Temple and Lehmann bounds for the logarithmic potential for bottom–charm mesons in the d wave

In the continuum in three dimensions, H = −0.4∇² + V(r), in GeV and GeV⁻¹, for a reduced mass of 1.25, with V(r) = 0.75 ln r. Bound the lowest level E with ℓ = 2, using N-term polynomials in r times r³ e^(−r) or in r² times r³ e^(−0.125r²) as reduced radial functions. Errors are relative to the kinetic energy.

Bounds are rounded outwards (lower ones down, upper ones up), and Temple's parameter ρ is rounded down. Errors and the gap come from the printed numbers.

Temple's bound, E ≥ ⟨H⟩ − σ²/(ρ − ⟨H⟩) with σ² = ⟨H²⟩ − ⟨H⟩², follows from (H − E)(H − ρ) ≥ 0. It needs a ρ above ⟨H⟩ and no higher than the rest of this sector's spectrum. Interval arithmetic shows V + 2.4/r² ≥ 1.7708 + 0.053000576/sinh²(0.19r) − 1.1530701 sech²(0.19r). That Pöschl–Teller potential, a constant plus 0.4[α²s(s − 1)/sinh²(αr) − α²b(b + 1) sech²(αr)] with α = 0.19, s = 2.48 and b = 8.45, adds 0.4[−α²(b − s − 2n)²] to that constant for n nodes. It therefore has its second level at 1.7708 + 0.4[−(0.19·3.97)²] ≈ 1.5432, so take ρ = 1.54. For reference, node counting gives 1.274253234 < E < 1.274253235, with a kinetic energy near 0.375. The tables give the N-term Ritz upper bound, that state's variance and Temple bound, and Lehmann's lower bound. Brackets give errors from the middle of the node count's interval.

For u = r³ e^(−r), Hu/u = 2.4/r − 0.4 + 0.75 ln r. ⟨1/r⟩ = 1/3 ≈ 0.3333333 and ⟨ln r⟩ ≈ 1.179637, so ⟨H⟩ ≈ 1.284728. The square is 5.76/r² − 1.92/r + 0.16 + 0.5625 ln²(r) + 3.6 ln(r)/r − 0.6 ln r, so ⟨H²⟩ ≈ 0.7680000 − 0.6400000 + 0.1600000 + 0.8691126 + 1.2155646 − 0.7077823 ≈ 1.664895 and σ² ≈ 0.01437. Temple subtracts 0.01437/0.2553 ≈ 0.05629.
With u normalized and ru added, the matrices of 1, H and H² are S ≈ [[1, 3.5], [3.5, 14]], H ≈ [[1.28473, 4.47155], [4.47155, 18.3987]] and G ≈ [[1.66489, 5.7069], [5.7069, 24.3257]]. From the unrounded entries, Ritz's equation is λ² − 2.905170λ + 2.081470 ≈ 0. Lehmann's bound, the best Temple bound in the span, is the root below ρ of det(G − ρH − λ(H − ρS)), here λ² − 4.148948λ + 3.658879 ≈ 0.
N | Ritz | its σ² | its Temple bound | Lehmann
1 | 1.285 (2.9%) | 0.0144 | 1.228 (12%) | 1.228 (12%)
2 | 1.2837 (2.5%) | 0.0103 | 1.243 (8.3%) | 1.2716 (0.71%)
3 | 1.27506 (0.22%) | 0.000574 | 1.2728 (0.39%) | 1.27383 (0.11%)
4 | 1.274346 (0.025%) | 0.000341 | 1.2730 (0.33%) | 1.27386 (0.10%)
6 | 1.2742599 (0.0018%) | 0.0000116 | 1.274216 (0.0099%) | 1.274234 (0.0051%)
8 | 1.27425349 (0.000068%) | 1.58×10⁻⁶ | 1.2742475 (0.0015%) | 1.2742509 (0.00062%)
At N = 8 (90 ms), the Ritz state's innermost 1% of probability carries 82% of σ², and its outermost 1% carries 5%. The node count's ρ = 1.554 would take Lehmann's bound to 1.2742511 (0.00057%).

For u = r³ e^(−0.125r²), Hu/u = 0.7 − 0.025r² + 0.75 ln r. ⟨r²⟩ = 14 and ⟨ln r⟩ ≈ 1.2447255, so ⟨H⟩ ≈ 1.2835441. The square is 0.49 − 0.035r² + 0.000625r⁴ + 0.5625 ln²(r) + 1.05 ln r − 0.0375r² ln r, so ⟨H²⟩ ≈ 0.4900000 − 0.4900000 + 0.1575000 + 0.9179612 + 1.3069618 − 0.7284809 ≈ 1.6539421 and σ² ≈ 0.0064566. Temple subtracts 0.0064566/0.25646 ≈ 0.02518.
Adding r²u gives S ≈ [[1, 14], [14, 252]], H ≈ [[1.28354, 18.0696], [18.0696, 343.453]] and G ≈ [[1.65394, 23.4319], [23.4319, 474.475]]. From the unrounded entries, Ritz's equation is λ² − 2.874231λ + 2.041538 ≈ 0. Lehmann's is λ² − 3.142130λ + 2.370479 ≈ 0.
N | Ritz | its σ² | its Temple bound | Lehmann
1 | 1.2836 (2.5%) | 0.00646 | 1.258 (4.3%) | 1.258 (4.3%)
2 | 1.28297 (2.3%) | 0.00642 | 1.257 (4.6%) | 1.258 (4.3%)
3 | 1.275886 (0.44%) | 0.002295 | 1.2671 (1.9%) | 1.2698 (1.2%)
4 | 1.27535 (0.29%) | 0.00174 | 1.2687 (1.5%) | 1.2699 (1.2%)
6 | 1.274505 (0.067%) | 0.000639 | 1.2720 (0.60%) | 1.2724 (0.49%)
8 | 1.274335 (0.022%) | 0.0002855 | 1.27326 (0.26%) | 1.27338 (0.23%)
At N = 8 (0.5 s), the Ritz state's innermost 1% of probability carries 57% of σ², and its outermost 1% carries 7%.

With ρ = 1.54, the tables give at best 1.2742509 ≤ E ≤ 1.27425349, a gap of 0.00069%.